Be³⁺ in a harmonic well, m = 2: finding a lower bound with a short, complete proof

An electron moves at distance r from a charge 4 fixed at the origin, and at distance ρ from the z axis. A harmonic trap centred on the origin has frequency 2.5 along z and 0 across. E is the lowest level with angular momentum 2 about the z axis. In atomic units
  H = −∇²/2 + V, with V = 25z²/8 − 4/r.
A large variational calculation gives E ≈ 0.08130 (computed), and the continuum for this symmetry starts at 1.25. The task is to prove a lower bound without a basis set, and to find an upper bound.

The configurations are 0 ≤ ρ ≤ r, and V = −4/r + 25r²/8 − 25ρ²/8. The lowest state is unique and has no nodes beyond those that its symmetry forces, so it is χ times a function of r and ρ, where χ = (x + iy)². As ∇²χ = 0, ∇²(χf) = χΔf, where Δf = ∇²f + 2∇χ·∇f/χ. Then
  |∇r|² = 1, |∇ρ|² = 1, ∇r·∇ρ = ρ/r, Δr = 6/r, Δρ = 5/ρ.

The local energy of φ = χ exp(−S) is
  W = Hφ/φ = V + ΔS/2 − |∇S|²/2.
For any state ψ of this form, integration by parts gives ⟨ψ|H − W|ψ⟩ = ∫|∇ψ − ψ∇φ/φ|²/2 ≥ 0, so E ≥ inf W (Barta's inequality). Here S must be finite inside the region. It may have cusps, but no kink across a surface, which would add a delta function to W. To be checked by hand, the proof must be short, so allow at most 20 terms in the numerator of W minus a constant, as one fraction in r and ρ. Limits are for ε → 0⁺. Proved bounds are rounded outwards, the window comes from the printed bounds, and its percentage is rounded up.

A beam search adds simple terms to S one at a time, within that limit, with constants sized from the variational calculation. At each step it keeps up to three forms of S, judged by their gap to the computed E and the length of the numerator, and in all it tries about 100. The steps below retrace the winning form, and show in hindsight that all but the last fall short of the final bound. Each new term is compared with others that are picked afterwards, from those that do clearly worse, or from the best few of those that are too long for the search.

Start with S = αr, for which
  W = (3α − 4)/r − α²/2 + 25r²/8 − 25ρ²/8.
A search over simple configurations finds a few that bound inf W from above.
  At r = ε, ρ = ε (at the origin, perpendicular to the axis), εW tends to C₁ = 3α − 4, which must not be negative.
  At r = 1/ε, ρ = 1/ε (far away, perpendicular to the axis), W tends to W₁ = −α²/2.
So inf W ≤ W₁ + C₁/2 = −α²/2 + 3α/2 − 2 = −7/8 − (2α − 3)²/8. Whatever the coefficients, that is at most −0.87.

Some candidates for a term βf, with all the coefficients optimized (computed):
  f | terms in the numerator | best β | inf W
  ρ⁴/(1 + r)³ | 32 | −2.5 | −0.37
  ρ²/(2 + r) | 16 | −1.9 | −0.54
  r² − ρ² | 6 | 0.70 | −0.30
Another candidate within the limit, r(r² − ρ²)/(1 + r), does better at this step. But the winning form has f = r² − ρ², for which Δf = 2, so that S = αr + β(r² − ρ²) and
  W = (3α − 4)/r + β + 25r²/8 − (16β² + 25)ρ²/8 − (α + 2βr)²/2 + 2βρ²(α + 2βr)/r.
A search over simple configurations finds a few that bound inf W from above.
  At r = 1/ε, ρ = 1/ε (far away, perpendicular to the axis), W tends to W₁ = β − α²/2.
  At r = 1, ρ = 0.5 (at 30° to the axis), W is W₂ = −α²/2 − 3αβ/2 − 3β²/2 + 3α + β − 53/32.
  At r = 0.5, ρ = 0 (along the axis), W is W₃ = −α²/2 − αβ − β²/2 + 6α + β − 231/32.
So inf W ≤ 2W₁/3 + W₂/6 + W₃/6 = −α²/2 − 5αβ/12 − β²/3 + 3α/2 + β − 71/48 = −721/3408 − (12α + 5β − 18)²/288 − (71β − 54)²/20448. Whatever the coefficients, that is at most −0.21.

Some candidates for a term γf, with all the coefficients optimized (computed):
  f | terms in the numerator | best γ | inf W
  ρ³/r | 13 | no gain (meaning under about 1% of what is left to gain)
  ρ²/(3 + r²) | 25 | 0.67 | −0.09
  ρ⁴/(1 + r)³ | 36 | −0.53 | −0.08
  ρ²/r | 10 | 0.32 | 0.00
  ρ | 8 | 0.85 | 0.05
The winning form has f = ρ, for which Δf = 5/ρ, so that S = αr + β(r² − ρ²) + γρ.
The optimum has α ≈ 0.627, β ≈ 1.14 and γ ≈ 0.849, and gives inf W ≈ 0.054. To leave room to round the coefficients, aim for E ≥ 0.05. No short proof of that is found, nor of E ≥ 0.04, so settle for E ≥ 0.03. The best bound proved along the way is E ≥ 0.05, with S = 2r/3 + 17(r² − ρ²)/15 + 4ρ/5, but its proof is not short enough to check by hand.

Round the coefficients to fractions one at a time, optimizing the rest again. Repeat with larger denominators, and keep the shortest proof found. With S = r/2 + 7(r² − ρ²)/6 + ρ,
  ∂S/∂r = 1/2 + 7r/3
  ∂S/∂ρ = 1 − 7ρ/3
  ΔS = 3/r + 5/ρ + 7/3
Multiply W − 0.03 by D = 1800rρ, which is positive, one part at a time:
  D(V − 0.03) = −7200ρ − 54rρ + 5625r³ρ − 5625rρ³
  DΔS/2 = 4500r + 2700ρ + 2100rρ
  D|∇S|²/2 = 25rρ(3 + 14r)² − 100ρ²(3 + 14r)(7ρ − 3) + 100rρ(7ρ − 3)²
    = 1125rρ + 900ρ² + 2100r²ρ − 2100ρ³ + 4900r³ρ − 4900rρ³
  N = D(W − 0.03) = 4500r − 4500ρ + 921rρ − 900ρ² − 2100r²ρ + 2100ρ³ + 725r³ρ − 725rρ³
Put ρ = r − rv, with r ≥ 0 and 0 ≤ v ≤ 1. Then
  N = rN₁
  N₁ = 21r + 4500v + 879rv − 4200r²v − 900rv² + 1450r³v + 6300r²v² − 2175r³v² − 2100r²v³ + 725r³v³
    = 600v(1 + r)(1 − v)²(2 − r)² + 713rv(1 − v)(2 − r)² + 62v(1 − v)(13 − 6r)²/5 + (1 − v)(17r + 12000v² + 60r³v + 1528r²v³)/5 + r(1 − v)²(88 + 28rv + 625r²v + 1528rv²)/5 + 22v/5 + 22478v²/5
In the final forms, every term is a product of squares and of factors that are nonnegative in the allowed ranges, so W ≥ 0.03 everywhere, and E ≥ 0.03.

For an upper bound, try ψ = χP exp(−S), with S = αr and P a polynomial. With the parameters optimized (computed), a constant polynomial gives 0.7590. Add up to three more terms, one at a time, for as long as each closes at least 5% of the gap to the computed E and leaves the working short.
For the first of them, eight candidates are tried. The best, and a few of those that do clearly worse, would give:
  ρ⁴: 0.2832
  r²: 0.6749
  ρ²: 0.3700
  r³: 0.6767
  r: 0.6872
Keep ρ⁴.
The other seven are tried for the next term, and are listed in the same way:
  r²: 0.2672
  r⁴: 0.2643
  r: 0.2505
Keep r.
The other six are tried for the next term, and are listed in the same way:
  r²: 0.2333
  rρ²: 0.2253
  r⁴: 0.1894
  ρ²: 0.2489
Keep r⁴.

Take S = 7r/2 and P = 1 − 7ρ⁴ − 11r + 2r⁴. By the variational principle E ≤ ⟨WP² + |∇P|²/2⟩/⟨P²⟩, where ⟨X⟩ is the mean of X with weight |χ|² exp(−2S). Here
  W = V + ΔS/2 − |∇S|²/2 = 13/(2r) − 49/8 + 25r²/8 − 25ρ²/8
  P² = 1 − 22r + 121r² + 4r⁴ − 14ρ⁴ − 44r⁵ + 154rρ⁴ + 4r⁸ − 28r⁴ρ⁴ + 49ρ⁸
  |∇P|²/2 = 121/2 − 88r³ + 308ρ⁴/r + 32r⁶ − 224r²ρ⁴ + 392ρ⁶
Averaged over directions with weight |χ|², ρ² → 6r²/7, ρ⁴ → 16r⁴/21, ρ⁶ → 160r⁶/231, ρ⁸ → 640r⁸/1001 and ρ¹⁰ → 256r¹⁰/429. The radial integral has the weight r⁶, with r from 0 to ∞. Every integrand is then a polynomial times an exponential, and ∫rⁿ exp(−kr) = n!/kⁿ⁺¹.
With the exact means, ⟨P²⟩ ≈ 639.14 and ⟨WP² + |∇P|²/2⟩ ≈ 123.70, which proves E ≤ 0.1936.

Together, 0.03 ≤ E ≤ 0.1936, a window of 0.1636. The continuum for this symmetry starts at 1.25, so the state is bound, and the window is at most 16% of its binding energy.